Bound states of a network with two attractive vertices and three leads

The wires are AB, AC, BC, EF, EG, GH of length 1; BD, BE, CF, CH, DE of length 2. Half-infinite leads start at C, G and H. A continuous ψ has the energy ∫ψ′² + Σαψ(vertex)², with α = −1/2 at C and F; α = 0 at E and H; α = 1 at A; α = 2 at D; α = 3 at B and G. Count the levels λ = −κ² below the continuum, and bound them.

Bounds on λ and κ are rounded outwards (lower ones down, upper ones up).

For given vertex values, named after the vertices, the least energy is approached with ψ linear on the wires and nearly constant on the leads:

3A² + 6B² + 5C²/2 + 3D² + 3E² + F² + 5G² + 3H²/2 − 2AB − 2AC − 2BC − BD − BE − CF − CH − DE − 2EF − 2EG − 2GH
= 3(A − B/3 − C/3)² + 3(D − B/6 − E/6)² + (67/12)(B − 16C/67 − 7E/67)² + (F − C/2 − E)² + (1285/804)(C − 2E/5 − 402H/1285)² + (8/5)(E − 5G/8 − H/8)² + (35/8)(G − 9H/35)² + (18517/17990)H².

No square is negative, so nothing lies below zero.

Cutting every wire at its midpoint lowers all levels, and forcing ψ = 0 at a vertex's neighbours raises the lowest. Either way, each attractive vertex is left at the centre of a star, whose κ solves one equation.

vertex | cut star | pinned star
C | κ[1 + 2 tanh(κ/2) + 2 tanh(κ)] = 1/2, κ ≤ 0.276 | unbound: Σ1/ℓ = 3 ≥ 1/2
F | κ[tanh(κ/2) + tanh(κ)] = 1/2, κ ≤ 0.602 | unbound: Σ1/ℓ = 3/2 ≥ 1/2

So the stars only exclude levels below −0.363.

With R the inverse of the zero-energy form's matrix, changing one α by −1/Rᵥᵥ makes that form singular, and a level passes through zero.

vertex | α | Rᵥᵥ | the count becomes
A | 1 | 0.5222 | 1 for α < about −0.915
B | 3 | 0.26025 | 1 for α < about −0.842
C | −1/2 | 0.9172 | 1 for α < about −1.59
D | 2 | 0.3726 | 1 for α < about −0.684
E | 0 | 0.7936 | 1 for α < about −1.26
F | −1/2 | 2.427 | 1 for α < about −0.912
G | 3 | 0.2928 | 1 for α < about −0.415
H | 0 | 0.9715 | 1 for α < about −1.03